The order of the low levels of two electrons on charges 1, 3/2, 1 and 1 (line, R = 2 bohr)

Two electrons move in the continuum around fixed point charges: X(1), X(2), X(3) and X(4) lie on a line in that order, with spacing R, where R = 2. In atomic units Ĥ = h₁ + h₂ + 1/r₁₂, with h = −∇²/2 − 1/r_X(1) − (3/2)/r_X(2) − 1/r_X(3) − 1/r_X(4). Energies omit the Coulomb energy among the centres, 1/2 + 2·(3/2)/2 + 1/4 + (3/2)/4 + 1/6 ≈ 2.792. The point group is C∞v, of whose rotations about the z axis only multiples of 45° are used to sort the states. Levels are numbered 1¹Σ⁺, 2¹Σ⁺, … in each sector. How much of their order can be proved?

Bounds are rounded outwards (lower ones down, upper ones up). Gaps come from the printed numbers.

The states of h below −0.474 are counted by the eigenvalues above 1 of its Birman–Schwinger kernel. Expanding that in 1540 Sturmians, with a bound on the rest, shows that eigenvalue number 29 is at most 0.979, so there are only 28: 10×σ + 5×π + 3×δ + φ. Gaussian orbitals |i⟩ approximate those, and 2×π + 3×σ more allow for correlation. Bounds on their residuals prove h ≥ Σ eᵢ|i⟩⟨i| − 0.474(1 − P), where P projects on all 35. These are the main ones used below, with their radius about the centre of charge, their mean inverse distance from each kind of centre (which shows where they sit) and their e:

orbital | √⟨r²⟩ | ⟨1/r_X(1)⟩ | ⟨1/r_X(2)⟩ | ⟨1/r_X(3)⟩ | ⟨1/r_X(4)⟩ | e
1σ | 1.42 | 0.49 | 1.44 | 0.58 | 0.27 | −2.4021
2σ | 2.12 | 0.36 | 0.54 | 0.99 | 0.57 | −1.8499
3σ | 2.99 | 0.88 | 0.54 | 0.37 | 0.43 | −1.4991
4σ | 3.12 | 0.38 | 0.50 | 0.60 | 0.78 | −1.2560
1π | 2.4 | 0.35 | 0.52 | 0.45 | 0.28 | −1.2413

Without repulsion a configuration has its bare energy, the sum of its e. A state with an electron outside P is only known to lie above −2.4021 − 0.474 = −2.8761, a ceiling on every bound from these orbitals. Bazley's projection restores part of the repulsion: by Cauchy–Schwarz, 1/r₁₂ is at least the operator that is (Q r₁₂ Q)⁻¹ on a set Q of configurations and 0 elsewhere, so that replacement lowers every level. Here Q holds all 1225 products, and the true Ĥ in the same space gives upper bounds (26 s). Each gap is relative to the level's distance below the one-electron ion at −2.400.

level | leading configuration (uncertified) | its bare energy | lower | upper | gap
1¹Σ⁺ | (1σ)² 81% | −2.4021 − 2.4021 = −4.8042 | −4.097 | −4.061 | 2.2%
1³Σ⁺ | 1σ 2σ 95% | −2.4021 − 1.8499 = −4.2520 | −3.875 | −3.865 | 0.68%
2¹Σ⁺ | 1σ 2σ 73% | −2.4021 − 1.8499 = −4.2520 | −3.757 | −3.729 | 2.1%
2³Σ⁺ | 1σ 3σ 91% | −2.4021 − 1.4991 = −3.9012 | −3.529 | −3.516 | 1.2%
3¹Σ⁺ | 1σ 3σ 77% | −2.4021 − 1.4991 = −3.9012 | −3.459 | −3.425 | 3.3%
3³Σ⁺ | 1σ 4σ 91% | −2.4021 − 1.2560 = −3.6581 | −3.314 | −3.294 | 2.2%
4¹Σ⁺ | 1σ 4σ 37% | −2.4021 − 1.2560 = −3.6581 | −3.271 | −3.240 | 3.7%
1³Π | 1σ 1π 92% | −2.4021 − 1.2413 = −3.6434 | −3.244 | −3.234 | 1.2%
1¹Π | 1σ 1π 81% | −2.4021 − 1.2413 = −3.6434 | −3.205 | −3.189 | 2.0%
5¹Σ⁺ | (2σ)² 39% | −1.8499 − 1.8499 = −3.6998 | −3.168 | −3.118 | 7.0%

The same calculation puts every other level at −3.072 or above, so exactly 5·1 + 1·2 + 3·3 + 1·6 = 22 states lie lower, counting each level's spin and spatial degeneracy. The proved order is 1¹Σ⁺ < 1³Σ⁺ < 2¹Σ⁺ < 2³Σ⁺ < 3¹Σ⁺ < 3³Σ⁺ < {4¹Σ⁺, 1³Π} < 1¹Π < 5¹Σ⁺, with overlapping enclosures in braces.

Separate Temple–Lehmann bounds with correlated Gaussians narrow 1¹Σ⁺ to [−4.066330, −4.066165], 1³Σ⁺ to [−3.866930, −3.866793], 2¹Σ⁺ to [−3.73438, −3.73357] and 1³Π to [−3.236938, −3.236160]. That sharpens the order to 1¹Σ⁺ < 1³Σ⁺ < 2¹Σ⁺ < 2³Σ⁺ < 3¹Σ⁺ < 3³Σ⁺ < 4¹Σ⁺ < 1³Π < 1¹Π < 5¹Σ⁺.

Where one configuration makes up at least half of both a triplet and a singlet of the same symmetry, the best of these enclosures test Hund's rule. The means are those of the pure configuration in each spin:

configuration | levels | ⟨r₁₂⟩ | ⟨1/r₁₂⟩ | singlet − triplet | lower level
1σ 2σ | 1³Σ⁺, 2¹Σ⁺ | 2.82, 2.32 | 0.410, 0.591 | [0.132413, 0.133360] | triplet
1σ 3σ | 2³Σ⁺, 3¹Σ⁺ | 2.88, 2.69 | 0.408, 0.533 | [0.057, 0.104] | triplet
1σ 1π | 1³Π, 1¹Π | 2.64, 2.38 | 0.445, 0.544 | [0.031160, 0.047938] | triplet